A random-field ferromagnet on the kagome lattice, repeating every 27 sites

The infinite kagome lattice consists of the integer points (x, y) with x and y not both even, with metric R² = x² + xy + y². Spins σ = ±1 have H = −Σ J σσ′ − Σ η σ, with bonds on the pairs at R² = 1. The couplings have periods (6,0) and (0,6). A cell's sites are a (1,0), b (3,0), c (5,0), d (0,1), e (1,1), f (2,1), g (3,1), h (4,1), i (5,1), j (1,2), k (3,2), l (5,2), m (0,3), n (1,3), o (2,3), p (3,3), q (4,3), r (5,3), s (1,4), t (3,4), u (5,4), v (0,5), w (1,5), x (2,5), y (3,5), z (4,5), A (5,5). Two letters name a bond, which may cross into the next cell. Unless listed, J = 1 and η = 0.

Sample 1: η = −1 on p; η = 1 on i, t, A; η = −2 on r, w; η = 2 on l, n; η = −3 on h; η = 3 on b, m, z; η = −4 on c, f, g; η = 4 on a, q, x.
Sample 2: η = −1 on n; η = 1 on c, s, v; η = −2 on d, g, l, p; η = 2 on h, o; η = −3 on m, r; η = 3 on f, q, x; η = 4 on j, t, u, y.
Sample 3: η = −1 on b, k, m, n; η = −2 on w, x, A; η = 2 on a, v; η = 3 on l; η = −4 on z; η = 4 on p.
Sample 4: η = −1 on l, s, y; η = 1 on A; η = 2 on f, o, r, t; η = −3 on b, v; η = 3 on d, e, u; η = −4 on m, x; η = 4 on c, g, i, n, q, z.

Bound each sample's ground-state energy per cell, E₀, over all configurations of the infinite lattice.

Per cell, E = −S + 2W, where S is the sum of the strengths |J| and |η|, and W is that sum over the broken (positive) terms. A path of bonds between opposite fields, written [a…b], must break a bond or an end's field. If such paths are weighted so that those through each term add to at most its strength, their total weight is at most W. Those tried here repeat no letter and have at most 6 terms.

Sample 1 has S = 102. Its shortest candidates have 3 terms ([aw], [bf], [bg], [cA], [ci], [hi], [lr], [mr], [pq], [pt], [qr], [wx]), and the best weights give W ≥ 9. Breaking aw, bf, bg, cA, wx, i, p, r in every cell (a single letter is a field) would pay for these, but gives [aef] no break. Allowing up to 4, 5 terms (46, 142 candidates) gives 13, 15.
The certificate puts weight 1 on [aw], [bf], [bg], [ci], [cA], [lr], [mr], [pq], [wx], [aef], [fjn], [hil], [cvAz], [gkon], [hkpt]. So E₀ ≥ −102 + 2·15 = −72.
Setting σ = −1 only on c, f, g, h, k breaks bf, bg, ci, cv, cA, ef, fj, hi, ko, kp, p, r, w, so W = 15 and E₀ = −72. The shortest paths proved 60% of W.

Sample 2 has S = 101. Its shortest candidates have 3 terms ([fg], [gh], [jm], [jn], [lq], [mu], [no], [ns], [op], [pq], [pt], [qr], [ru]), and the best weights give W ≥ 10. Breaking fg, gh, jm, lq, mu, qr, ru, n, p in every cell would pay for these, but gives [cil] no break. Allowing up to 4, 5 terms (53, 156 candidates) gives 14, 15.
The certificate puts weight 1 on [fg], [gh], [jm], [jn], [mu], [op], [pq], [qr], [ru], [cil], [dax], [dih], [mno], [qlr], [fedl]. So E₀ ≥ −101 + 2·15 = −71.
Setting σ = +1 on the whole cell breaks d, g, l, m, n, p, r, so W = 15 and E₀ = −71. The shortest paths proved 67% of W.

Sample 3 has S = 79. Its shortest candidates have 3 terms ([aw], [ax], [kp], [vA], [vw]), and the best weights give W ≥ 5. Breaking aw, ax, kp, vw, vA in every cell would pay for these, but gives [kop] no break. Allowing up to 4, 5 terms (16, 56 candidates) gives 8, 11.
The certificate puts weight 1 on [ax], [aw], [kp], [vw], [vA], [nop], [bytp], [lqtx], [lruz], [licA], [mrqp]. So E₀ ≥ −79 + 2·11 = −57.
Setting σ = −1 on the whole cell breaks a, l, p, v, so W = 11 and E₀ = −57. The shortest paths proved 45% of W.

Sample 4 has S = 113. Its shortest candidates have 3 terms ([bf], [bg], [bz], [cv], [dl], [il], [lq], [lr], [mn], [mr], [mu], [ns], [os], [tx], [ty], [vA], [yz]), and the best weights give W ≥ 12. Breaking bf, bg, bz, cv, mn, mr, mu, tx, vA, l, s, y in every cell would pay for these, but gives [byt] no break. Allowing up to 4, 5 terms (64, 183 candidates) gives 16, 17.
The certificate puts weight 1 on [bf], [bg], [bz], [cv], [il], [mn], [mu], [mr], [os], [tx], [ty], [vA], [eax], [mjn], [nsv], [xyz], [dawx]. So E₀ ≥ −113 + 2·17 = −79.
Setting σ = +1 on the whole cell breaks b, l, m, s, v, x, y, so W = 17 and E₀ = −79. The shortest paths proved 71% of W.

All this took 0.2 s, with the cell's paths already listed.